One qubit and three modes with anisotropic and transverse coupling

With Pauli matrices X, Y, Z and untruncated oscillators a, b and c, in units of a's quantum,
H = a†a + 2b†b + 0.5c†c + [(0.6X − 0.3iY)a† + h.c.] + X(b + b†) + 0.8X(c + c†).
Bound the ground energy E from below, by sums of squares and by constraints on the ground state's moments.

Bounds are rounded outwards (lower ones down, upper ones up). Gaps and percentages come from the printed numbers, unless stated otherwise.

H is real and commutes with Z(−1)^(a†a + b†b + c†c). A Ritz state with up to 17 quanta gives E ≤ −2.151725, which is S ≈ 2.15 below the uncoupled level at 0. Dropping the squares A†A with A = 0.6X − 0.3iY + a, 2A†A with A = 0.5X + b and 0.5A†A with A = 1.6X + c leaves −2.23 − 0.36Z, so E ≥ −2.5900, a gap of 0.20 S.

Any other squares A†A may be dropped too, if what remains acts on the qubit alone. Letting A combine a, a†, b, b†, c, c† and qubit operators of the same symmetry gives −2.2941, closing 68% of that gap. Further terms in A, the best pair first, with the runners-up in brackets:
Zc and Zc†: −2.1899, 91% closed (in their place, the pair with Za would reach about −2.2124 and that with Zb −2.2502).
Za and Za†: −2.1820, 93% closed (in their place, the pair with Zb would reach about −2.1862).

Pruned and rounded, such a certificate is H = R + Σ Qᵢⱼvᵢ†vⱼ, with Q positive semidefinite and given by its lower triangle:
v = (X, iY, a, a†, b, c, c†, Zc, Zc†),
Q = [0.904; 0.012, 1.249; 0.592, −0.174, 0.986; 0.008, 0.126, 0, 0.014; 1, 0, 0, 0, 2; 0.035, −0.07, −0.009, −0.013, 0, 0.066; −0.004, 0.065, 0.013, 0.009, 0, −0.028, 0.014; 0.082, 0.689, −0.009, 0.069, 0, −0.012, 0.027, 0.402; −0.053, 0.08, −0.069, 0.009, 0, −0.027, 0.012, 0.028, 0.018].
Expanding reproduces H's terms with oscillators, for example:
Xa: 0.592 + 0.008 = 0.6
iYa: 0.174 + 0.126 = 0.3
Xb: 1
Xc: 0.035 − 0.004 + 0.689 + 0.08 = 0.8
a†a: 0.986 + 0.014 = 1
b†b: 2
c†c: 0.066 + 0.014 + 0.402 + 0.018 = 0.5
iYc: −0.082 − 0.053 + 0.07 + 0.065 = 0
ac: 0.013 − 0.013 = 0
c†a: −0.009 + 0.009 = 0
What remains is R = −2.199, so E ≥ −2.199. This short version closes 89% of the first gap.

Allowing every A that is linear in the oscillators is the same as minimizing ⟨H⟩ over moments of degree 2 with all ⟨A†A⟩ ≥ 0, and gives −2.1810. An eigenstate also has ⟨[H, O]⟩ = 0, which that optimum violates. Of the most violated cases, these four gain most, with shares from unrounded bounds:
[H, Xc] = −0.8 − 0.5Xc + 0.6(Zac − Za†c) has the mean 0.084. Imposed alone, it closes 35% of what is left.
[H, Xa] = −0.6 − 0.3Z − Xa + 0.6(Za² − Za†a) has the mean 0.046. Imposed alone, it closes 4.3% of what is left.
[H, Xb] = −1 − 2Xb + 0.6(Zab − Za†b) has the mean 0.035. Imposed alone, it closes 1.9% of what is left.
[H, iYc] = −0.8Z − 0.5iYc − 1.2(Zac + Za†c) − 2(Zbc + Zb†c) − 1.6(Zc² + Zc†c) has the mean −0.094. Imposed alone, it closes under 1% of what is left.
A ground state has ⟨O†[H, O]⟩ ≥ 0 as well, since O cannot lower its energy. The cases that limit the fourth moments are
O = a²: ⟨1.2Xa†²a − 0.6iYa†²a + 2a†²a²⟩ ≤ 0.
O = ab: ⟨Xa†b†a + 0.6Xa†b†b − 0.3iYa†b†b + 3a†b†ab⟩ ≤ 0.
O = ac: ⟨0.8Xa†c†a + 0.6Xa†c†c − 0.3iYa†c†c + 1.5a†c†ac⟩ ≤ 0.
O = b²: ⟨2Xb†²b + 4b†²b²⟩ ≤ 0.
O = bc: ⟨0.8Xb†c†b + Xb†c†c + 2.5b†c†bc⟩ ≤ 0.
O = c²: ⟨1.6Xc†²c + c†²c²⟩ ≤ 0.

In the table O runs over the products whose commutator fits the degree, and ⟨Oᵢ†[H, Oⱼ]⟩ is a positive matrix.
constraints | moments | lower bound | gap/S | time
degree 2: squares | 31 | −2.1810 | 0.014 | 10 ms
and [H, O] | 31 | −2.1576 | 0.0027 | 20 ms
and O†[H, O] | 31 | −2.1576 | 0.0027 | 30 ms
degree 4: squares alone | 219 | −2.1810 | 0.014 | 0.2 s
and O†[H, O] for O = a², ab, ac, b², bc, c² | 219 | −2.1569 | 0.0024 | 0.1 s
and [H, O] | 219 | −2.1531 | 6.4e-4 | 0.2 s
and O†[H, O] | 219 | −2.151816 | 4.2e-5 | 0.4 s
Squares of degree 4 alone gain nothing, as their quartic terms cannot cancel. The solver's residuals are bounded with the ground state's ‖aᵏψ‖ ≤ 0.9ᵏ, ‖bᵏψ‖ ≤ 0.5ᵏ and ‖cᵏψ‖ ≤ 1.6ᵏ, which follow from taking those powers for O. Maximizing ⟨H⟩ under the last row's constraints gives E ≤ −2.15105 with no trial state.

With ⟨H⟩ held below the Ritz bound, the sixth row encloses these moments of the equal mixture of ground states:
moment | first row's optimum (uncertified) | proved
⟨Xa⟩ | −0.614 | [−0.598, −0.595]
⟨iYa⟩ | −0.090 | [−0.046, −0.037]
⟨Xb⟩ | −0.496 | [−0.498, −0.495]
⟨Xc⟩ | −1.564 | [−1.59, −1.56]
⟨a²⟩ | 0.341 | [0.343, 0.348]
⟨a†a⟩ | 0.381 | [0.357, 0.361]
⟨b†b⟩ | 0.246 | [0.246, 0.249]
⟨c†c⟩ | 2.459 | [2.47, 2.54]